Combining N-representability conditions on a budget: 8 electrons in 6 orbitals of hydrazoic acid with its N1–H bond stretched to 1.60 Å

Hydrazoic acid (HN₃, SMILES N=[N+]=[N-], with its heavy atoms numbered from the left), with its N1–H bond stretched from 1.00 to 1.60 Å. Bond lengths in Å: N1–N2 1.19. We keep 8 electrons in 6 localized RHF/cc-pVDZ orbitals, and freeze the other 14. Filled in the mean field: 1 = σ(N1–N2), 2 = σ(N1–H), 3 = sp(N1), 4 = π(N1–N2). Empty: 5 = σ*(N1–H), 6 = σ*(N1–N2).

H = Σ h_pq E_pq + ½ Σ (pq|rs)(E_pq E_rs − δ_qr E_ps), where E_pq = a_p†a_q + b_p†b_q, and a and b annihilate up and down electrons. Our bounds are for this finite model, defined by these rounded integrals, with h_pq = h_qp, (pq|rs) = (qp|rs) = (rs|pq) and all others zero. Repulsion integrals under 15 were replaced by their mean field. All energies are in millihartree.
h11 = −5126, h22 = −3570, h33 = −4308, h44 = −4055, h55 = −3168, h66 = −3706, h12 = −80, h13 = −240, h15 = 12, h16 = −415, h23 = −145, h25 = −838, h26 = −20, h35 = −105, h36 = −106, h56 = 1
(11|11) = 893, (11|22) = 430, (11|33) = 491, (11|44) = 595, (11|55) = 402, (11|66) = 802, (22|22) = 509, (22|33) = 457, (22|44) = 425, (22|55) = 512, (22|66) = 458, (33|33) = 741, (33|44) = 547, (33|55) = 455, (33|66) = 574, (44|44) = 570, (44|55) = 409, (44|66) = 605, (55|55) = 561, (55|66) = 442, (66|66) = 805
(12|12) = 25, (13|13) = 16, (14|14) = 67, (15|15) = 16, (16|16) = 178, (23|23) = 47, (24|24) = 18, (25|25) = 167, (26|26) = 21, (34|34) = 68, (35|35) = 41, (36|36) = 49, (45|45) = 15, (46|46) = 36, (56|56) = 23
(11|15) = −15, (11|16) = −31, (11|23) = −20, (11|25) = 146, (11|26) = 24, (11|36) = 75, (22|12) = 18, (22|15) = 18, (22|16) = 68, (22|23) = 49, (22|25) = 35, (22|35) = 37, (33|13) = 16, (33|15) = −16, (33|16) = 111, (33|25) = 155, (33|26) = −26, (33|36) = −43, (33|56) = −39, (44|13) = 20, (44|16) = 60, (44|25) = 137, (44|35) = 16, (44|36) = 26, (55|15) = 18, (55|16) = 78, (55|23) = 48, (55|35) = 36, (66|16) = 25, (66|25) = 166, (66|36) = 46
(12|15) = 17, (12|26) = 15, (12|56) = 18, (13|16) = 28, (14|34) = 33, (14|46) = 18, (15|56) = 16, (16|25) = 47, (16|36) = −17, (23|35) = 40, (23|36) = −24, (24|45) = 15, (26|56) = 20, (34|46) = 23, (35|36) = −23

What is the best lower bound on the energy E of the lowest singlet that we can find, if the conditions that we add to P, Q and G may cost 1200 in all? The variational 2-RDM (two-electron reduced density matrix) lower bound, or bootstrap, is a semidefinite program. Its unknowns are the one- and two-body moments (expectation values), and it minimizes ⟨H⟩ under conditions that the true state meets. The moments that it finds, the minimizer, need not be those of any state. They can be taken real, and averaged over spin rotations and the changes of orbitals' signs that leave H unchanged. We start with the sum rules ⟨N⟩ = 8, ⟨E_pq N⟩ = 8⟨E_pq⟩ and ⟨S²⟩ = 0, and with ⟨O†O⟩ ≥ 0 for every O that removes two electrons (the P condition), adds two (Q) or moves one (G).

For orbital 1, say, n1 = E11, m1 = 2 − n1, S1 is its spin, and z1, s1 and d1 project on zero, single and double occupation. A configuration lists the number of electrons in each orbital. The upper bound comes from a trial state, here the lowest singlet eigenvector, at −20162.042. Its main configurations, with their weights rounded down, are 222200 94.2%, 202220 4.8%, 022202 0.28%, 211220 0.10%, 112211 0.09%, 212210 0.08%. Numbers are computed in floating point unless they are called proved. Proved bounds are rounded outwards. Unproved energies and gains can be off by 1 in their last digit, as we round them so that they add up. Working uses the printed numbers, an expectation value given without working uses the unrounded moments, and a 0 may be a small number rounded.

P, Q and G give −20163.261, which leaves a gap of 1.219. We show a few of the moments, rounded, in units of 10⁻⁵. We mostly pick ones that differ a lot from the trial state's, or that a test below depends on.
moment | meaning | trial state | minimizer
d6 | σ*(N1–N2) doubly occupied | 413 | 463
z4 | π(N1–N2) empty | 42 | 64
m1n5 | holes in σ(N1–N2) times electrons in σ*(N1–H) | 205 | 643
n5n6 | electrons in σ*(N1–H) times electrons in σ*(N1–N2) | 251 | 863
S2·S6 | spin correlation of σ(N1–H) and σ*(N1–N2) | 9 | 51
S4·S5 | spin correlation of π(N1–N2) and σ*(N1–H) | 0 | −22
E51E62 | electrons from σ(N1–N2) to σ*(N1–H) and from σ(N1–H) to σ*(N1–N2) | 2388 | −179
Against the trial state, the minimizer changes the terms of H that move no electrons by +1.76. Among the others, it saves most on moving two electrons from σ(N1–N2) and σ(N1–H) to σ*(N1–H) and σ*(N1–N2) (−0.57), then a pair from σ(N1–N2) to σ*(N1–N2) (−0.50), then a pair from σ(N1–H) to σ*(N1–N2) (−0.33).

Erdahl's T1 condition is ⟨O†O + OO†⟩ ≥ 0 for any sum O of products of three annihilators. The three-body terms cancel. T2 is like T1, but for products of a creator followed by two annihilators. The negative eigenvalues of the whole T1 matrix, over spin orbitals, add up to −1275 in those units, with most weight on products of the orbitals 156 (12%), 126 (11%), 255 (10%) and 136 (8%). Those of T2 add up to −9950, led by 5†16 (7%), 6†56 (5%), 5†26 (4%) and 6†16 (4%).

To find the numbered tests, we scan thousands of simple inequalities at the minimizer, and pick a few that it breaks, favouring short ones with a large estimated gain.

(1) W = S4·S5 − 2 S1·S4 vanishes unless π(N1–N2) has an unpaired electron. If only orbital 5 has one too, W ≥ −¾, and if only 1 has, W ≥ −½. If both have, W is −¼ in the quartet and ¼ ± ½√7 in the doublets. So, rounding down, W ≥ −(9/8) s4.
⟨(9/8) s4 + S4·S5 − 2 S1·S4⟩ = (9/8)(7) + (−22) − 2(10) ≈ −34, which is impossible. The trial state gives 0.

(2) The spin of π(N1–N2) can't pair fully with σ(N1–H) and σ*(N1–H) at once. They have spin j ≤ 1, and its product with a spin ½ is at least −(j + 1)/2. So S4·(S2 + S5) ≥ −s4.
⟨s4 + S2·S4 + S4·S5⟩ = 7 + (−1) + (−22) = −16, which is impossible. The trial state gives 0.

(3) An odd number of electrons in σ*(N1–H) leaves a net spin. With Y = n5 − 1 and T = 2 S4 + S5, Y + 2Tz is odd, so its square is at least 1, and averaging over rotations gives 3Y² + 4T² ≥ 3.
⟨Y²⟩ = ⟨1 − n5 + 2 d5⟩ = 100000 − 10742 + 2(5187) = 99632
⟨T²⟩ = ⟨3 s4 + ¾ s5 + 4 S4·S5⟩ = 3(7) + ¾(369) + 4(−22) ≈ 210
⟨3Y² + 4T² − 3⟩ = 3(99632) + 4(210) − 300000 = −264, which is impossible. The trial state gives 0.

(4) The spin of σ(N1–H) can couple to σ*(N1–N2) only while that holds one electron, and S2·S6 is −¾ in a singlet and ¼ in a triplet. So S2·S6 ≤ ¼ s6.
⟨¼ s6 − S2·S6⟩ = ¼(91) − 51 = −28.25, which is impossible. The trial state gives 30.

Braces limit O to some orbitals. Three sets in braces give the orbitals for each of O's three factors. Doublet or quartet limits O to that spin.
A condition's cost is its number of Lagrange multipliers: one for an equation or inequality, and r(r + 1)/2 for each spin block with r rows, which makes 2034 for P, Q and G. Its least eigenvalue is that of its matrix at the current minimizer, in the moments' units, with a row for each distinct product of operators. Its gain is the rise in the bound when we add it and solve again.
These are the candidates, each tried on its own. Some come from the tests. The others are of types drawn at random, with any orbitals picked from many choices for a large estimated gain, at this minimizer or at the one with another candidate added.
condition | cost | least eigenvalue | gain
(a) (2) for every choice of orbitals | 60 | – | 0.050
(b) (1) for every choice of orbitals | 120 | – | 0.048
(c) T1 on {2,3,5,6} | 220 | −30 | 0.013
(d) T2 on {1,2,5,6}†{6}{1,2,5} | 378 | −91 | 0.227
(e) doublet T1 on {1,6}{1,2,3,5}{1,2,3,5} | 406 | −100 | 0.179
(f) T2 on {2,5,6}†{2,6}{1,5,6} | 681 | −105 | 0.251
(g) T1 on {1,3,5,6}{2,3,5,6}{2,3,5,6} | 721 | −119 | 0.298
(h) T1 on {1,2,3,6}{1,2,3,6}{2,3,5,6} | 721 | −95 | 0.200

Do the gains add? We try some pairs.
conditions | cost | sum of their gains | gain together
(a) and (b) | 180 | 0.098 | 0.057
(a) and (c) | 280 | 0.063 | 0.062
(a) and (e) | 466 | 0.229 | 0.291
(a) and (h) | 781 | 0.250 | 0.296
(b) and (f) | 801 | 0.299 | 0.299
(b) and (g) | 841 | 0.346 | 0.338
(c) and (e) | 626 | 0.192 | 0.203
(c) and (g) | 941 | 0.311 | 0.298
(d) and (f) | 1059 | 0.478 | 0.268
(d) and (h) | 1099 | 0.427 | 0.319
(e) and (g) | 1127 | 0.477 | 0.327
(f) and (h) | 1402 | 0.451 | 0.336
Of these pairs, (d) and (f) overlap most, by 0.210. (a) and (e) help each other most, by 0.062.

These are all the combinations that fit the budget and leave no room for another candidate.
conditions | cost | sum of their gains | gain together
(a), (b), (c), (d) and (e) | 1184 | 0.517 | 0.376
(a), (b), (c) and (f) | 1081 | 0.362 | 0.315
(a), (b), (c) and (g) | 1121 | 0.409 | 0.358
(a), (b), (c) and (h) | 1121 | 0.311 | 0.316
(a), (d) and (f) | 1119 | 0.528 | 0.315
(a), (d) and (g) | 1159 | 0.575 | 0.481
(a), (d) and (h) | 1159 | 0.477 | 0.367
(a), (e) and (f) | 1147 | 0.480 | 0.393
(a), (e) and (g) | 1187 | 0.527 | 0.379
(a), (e) and (h) | 1187 | 0.429 | 0.327
(b), (d) and (f) | 1179 | 0.526 | 0.313
We keep (a), (d) and (g). Adding up the separate gains would have made the same choice.

The gap is now 0.738. What is still wrong with the minimizer?
moment | meaning | trial state | minimizer
z4 | π(N1–N2) empty | 42 | 61
m4n5 | holes in π(N1–N2) times electrons in σ*(N1–H) | 53 | 222
n5n6 | electrons in σ*(N1–H) times electrons in σ*(N1–N2) | 251 | 551
S1·S4 | spin correlation of σ(N1–N2) and π(N1–N2) | 0 | 3
E61E52 | electrons from σ(N1–N2) to σ*(N1–N2) and from σ(N1–H) to σ*(N1–H) | −6091 | −6583
Against the trial state, the minimizer changes the terms of H that move no electrons by +1.23. Among the others, it saves most on moving two electrons from σ(N1–N2) and σ(N1–H) to σ*(N1–H) and σ*(N1–N2) (−0.46), then a pair from π(N1–N2) to σ*(N1–N2) (−0.28), then two electrons from sp(N1) to σ*(N1–H) and σ*(N1–N2) (−0.22).

The negative eigenvalues of T1 add up to −205, led by 166 (20%), 366 (13%), 466 (12%) and 156 (10%). Those of T2 add up to −4481, led by 2†25 (4%), 4†12 (3%), 2†45 (3%) and 5†16 (3%).

(5) The spin of σ(N1–N2) can couple to π(N1–N2) only while that holds one electron. So S1·S4 ≤ ¼ s4.
⟨¼ s4 − S1·S4⟩ = ¼(4) − 3.3 = −2.3, which is impossible. The trial state gives 0.

T2′ extends T2 by letting each of its two squares add its own single annihilators, on any of the same orbitals, to O.
Leaving out each addition in turn would lose 0.018, 0.126 and 0.220. For comparison, P, Q and G would leave 0.652 with all of T1 at a cost of 2695, or 0.007 with all of T2′ at a cost of 30201.

For the conditions that we kept, the Lagrange multipliers write H as a constant plus terms with nonnegative expectation values (a sum-of-squares certificate, too long to print). Rounding them and the trial state, checking in exact arithmetic and rounding the result outwards proves −20162.781 ≤ E ≤ −20162.041.
Evaluating the certificate in the trial state shows where the remaining gap is, rounded so as to add up: 0.048 in P, 0.188 in Q, 0.254 in G, 0.122 in T2 on {1,2,5,6}†{6}{1,2,5} and 0.126 in T1 on {1,3,5,6}{2,3,5,6}{2,3,5,6}. The other condition has under 0.001.